A lower bound worked in full for BeOH with Be–O–H at 120°, (3e, 3o)

The model geometry is linear, with these bond lengths in Å: Be–O 1.40; O–H 0.95. From there the angle Be–O–H is set to 120°. H is the Coulomb Hamiltonian of 3 electrons in the 3 natural orbitals of a ²A′ CASSCF/cc-pVDZ solution, with 5 inner orbitals (5 a′) kept full.

Orbitals (Cs labels; main atomic weights; outer means beyond the valence shells):
1 (a″): O 2pπ
2 (a′): on Be; Be 2s 76%, Be 2p 21%
3 (a″): partly outer O p

With E_pq = Σ_σ a†_pσ a_qσ, and leaving out the constant energy of the nuclei and inner orbitals, H = Σ h_pq E_pq + ½ Σ (pq|rs)(E_pq E_rs − δ_qr E_ps). The integrals below, rounded to whole millihartrees (mEh), define this finite model, whose lower bounds say nothing about the continuum. Those not related to them by permutation symmetry are zero.
h₁₁ = −1423, h₂₂ = −791, h₃₃ = −496, h₁₃ = 197
(11|11) = 684, (22|22) = 398, (33|33) = 542, (11|22) = 240, (11|33) = 587, (22|33) = 261
(12|12) = 3, (13|13) = 159, (23|23) = 14
(11|13) = −201, (12|23) = 5, (13|22) = 11, (13|33) = −162

Enclose its lowest doublet energy E by a trial state and a certificate short enough to check.

Energy bounds are rounded outwards (lower ones down, upper ones up), and floors on eigenvalues and the certificate's constant are rounded down. Gaps come from the printed energies.

The determinant Φ with occupations |210⟩ has E₀ = 2h₁₁ + h₂₂ + (11|11) + 2(11|22) − (12|12) = −2476. These orthogonal functions have its spin:
E₃₁²Φ/2, with coupling to Φ (13|13) = 159, lies −2h₁₁ + 2h₃₃ − (11|11) + (33|33) − 2(11|22) + 2(22|33) + (12|12) − (23|23) = 1743 above it
On Φ and these, H − E₀ has the lower triangle [0; 159, 1743]. The coefficients 1, −0.09 give E ≤ −2476 − 14.5017/1.0081 ≤ −2490.38. Full CI, which is numerically exact, gives E ≤ −2490.447, so the correlation energy E₀ − E is 14.447 mEh.

On 3 electrons, H is a sum over pairs of K = (h + h′)/2 + v, where h and h′ act on the pair's two electrons and v is their repulsion. A doublet has on average 1.5 singlet and 1.5 triplet pairs. Each costs at least K's lowest eigenvalue for its spin (the D condition). The normalized pair 11 has 2×(−1423)/2 + 684 = −739.0, and 12 has (−1423 − 791)/2 + 240 ± 3. Here are K's blocks, as rounded lower triangles, each with a floor on its eigenvalues that was proved by exact elimination.
Singlet 11, 13, 22, 33: [−739.0; −145.0, −213.5; 3.0, 7.1, −393.0; 159.0, −89.8, 14.0, 46.0] ≥ −797.6
Singlet 12, 23: [−864.0; 114.5, −368.5] ≥ −889.2
Triplet 12, 23: [−870.0; −104.5, −396.5] ≥ −892.1
Triplet 13: −531.5
So E ≥ −1.5×889.2 − 1.5×892.1 ≥ −2672.0, a gap of 1257% of the correlation energy.

Holes give the Q condition. The full shell has the Fock elements F₁₁ = −1423 + 684 + 2×240 − 3 + 2×587 − 159 = 753, F₂₂ = −791 + 398 + 2×240 − 3 + 2×261 − 14 = 592, F₃₃ = −496 + 542 + 2×587 − 159 + 2×261 − 14 = 1569 and F₁₃ = −149, and the energy tr(h + F) = 204. Its 3 holes have −F for h and the same repulsion, and form 1.5 singlet and 1.5 triplet pairs.
Singlet 11, 13, 22, 33: [−69.0; −178.9, −415.0; 3.0, 7.1, −194.0; 159.0, −123.7, 14.0, −1027.0] ≥ −1067.3
Singlet 12, 23: [−429.5; 90.5, −805.5] ≥ −826.2
Triplet 12, 23: [−435.5; −80.5, −833.5] ≥ −849.2
Triplet 13: −733.0
So E ≥ 204 − 1.5×1067.3 − 1.5×849.2 ≥ −2670.8, a gap of 1248%.

Subtracting squares first does better. Let γ_pq = ⟨E_pq⟩ and Γ_pq,rs = Σ_στ ⟨a†_pσ a†_qτ a_sτ a_rσ⟩ = Γ_qp,sr = Γ_rs,pq in a real state, so that ⟨H⟩ = Σ h_pq γ_pq + ½ Σ (pr|qs) Γ_pq,rs. ‖B‖² is ⟨B†B⟩ summed over any spin components, P†_pq = a†_p↑a†_q↓ + a†_q↑a†_p↓ (one term if p = q), and σ_pq = a†_p σ a_q with Pauli's matrices.
s₁ = ‖P†₁₁ − 0.56P†₁₃ + 0.09P†₃₃‖² = 1.6353 − 1.3136γ₁₁ − 0.3217γ₃₃ + 1.2208γ₁₃ + 0.5Γ₁₁,₁₁ + 0.3136Γ₁₃,₁₃ + 0.3136Γ₁₃,₃₁ + 0.00405Γ₃₃,₃₃ − 1.12Γ₁₁,₁₃ + 0.09Γ₁₁,₃₃ − 0.1008Γ₁₃,₃₃
s₂ = ‖σ₁₃ − 0.09σ₃₁ − 0.01σ₂₂‖² = 0.0243γ₁₁ + 0.0003γ₂₂ + 3γ₃₃ − 2.0162Γ₁₃,₁₃ − 1.0081Γ₁₃,₃₁ − 0.0003Γ₂₂,₂₂ + 0.54Γ₁₁,₃₃ + 0.0364Γ₁₂,₂₃ + 0.0182Γ₁₂,₃₂

In ⟨H⟩ − 350.9s₁ − 195.5s₂, these coefficients change:
constant: −1.6353×350.9 ≥ −573.83
γ₁₁: −1423 + 1.3136×350.9 − 0.0243×195.5 ≈ −966.81
γ₂₂: −791 − 0.0003×195.5 ≈ −791.06
γ₃₃: −496 + 0.3217×350.9 − 3×195.5 ≈ −969.62
γ₁₃: 394 − 1.2208×350.9 ≈ −34.38
Γ₁₁,₁₁: 342 − 0.5×350.9 = 166.55
Γ₁₃,₁₃: 587 − 0.3136×350.9 + 2.0162×195.5 ≈ 871.12
Γ₁₃,₃₁: 159 − 0.3136×350.9 + 1.0081×195.5 ≈ 246.04
Γ₂₂,₂₂: 199 + 0.0003×195.5 ≈ 199.06
Γ₃₃,₃₃: 271 − 0.00405×350.9 ≈ 269.58
Γ₁₁,₁₃: −402 + 1.12×350.9 ≈ −8.99
Γ₁₁,₃₃: 159 − 0.09×350.9 − 0.54×195.5 ≈ 21.85
Γ₁₂,₂₃: 10 − 0.0364×195.5 ≈ 2.88
Γ₁₂,₃₂: 22 − 0.0182×195.5 ≈ 18.44
Γ₁₃,₃₃: −324 + 0.1008×350.9 ≈ −288.63
Sharing each, unrounded, among its equal moments gives new integrals, and a new K.
Singlet 11, 13, 22, 33: [−633.71; −18.51, 148.95; 3.00, 7.07, −392.94; 21.85, −216.25, 14.00, −430.46] ≥ −636.08
Singlet 12, 23: [−635.93; 2.07, −605.34] ≥ −636.08
Triplet 12, 23: [−641.93; 0.82, −633.34] ≥ −642.02
Triplet 13: at least −343.13
So E ≥ −573.83 − 1.5×636.08 − 1.5×642.02 = −2490.98, a gap of 3.7%, and with the short trial state −2490.98 ≤ E ≤ −2490.38.

What each square buys, with the weights optimized afresh each time:
square | E ≥ with those up to it | E ≥ with all but it
s₁ | −2501.2 | −2671.9
s₂ | −2491.0 | −2501.2

A semidefinite program over all squares of aa, a†a† and a†a (DQG) certifies −2490.527 (a gap of 0.55%, in 0.03 s). Adding T1 and T2′, the sums of two squares of cubic operators whose three-electron terms cancel, gives −2490.448 (exact but for rounding).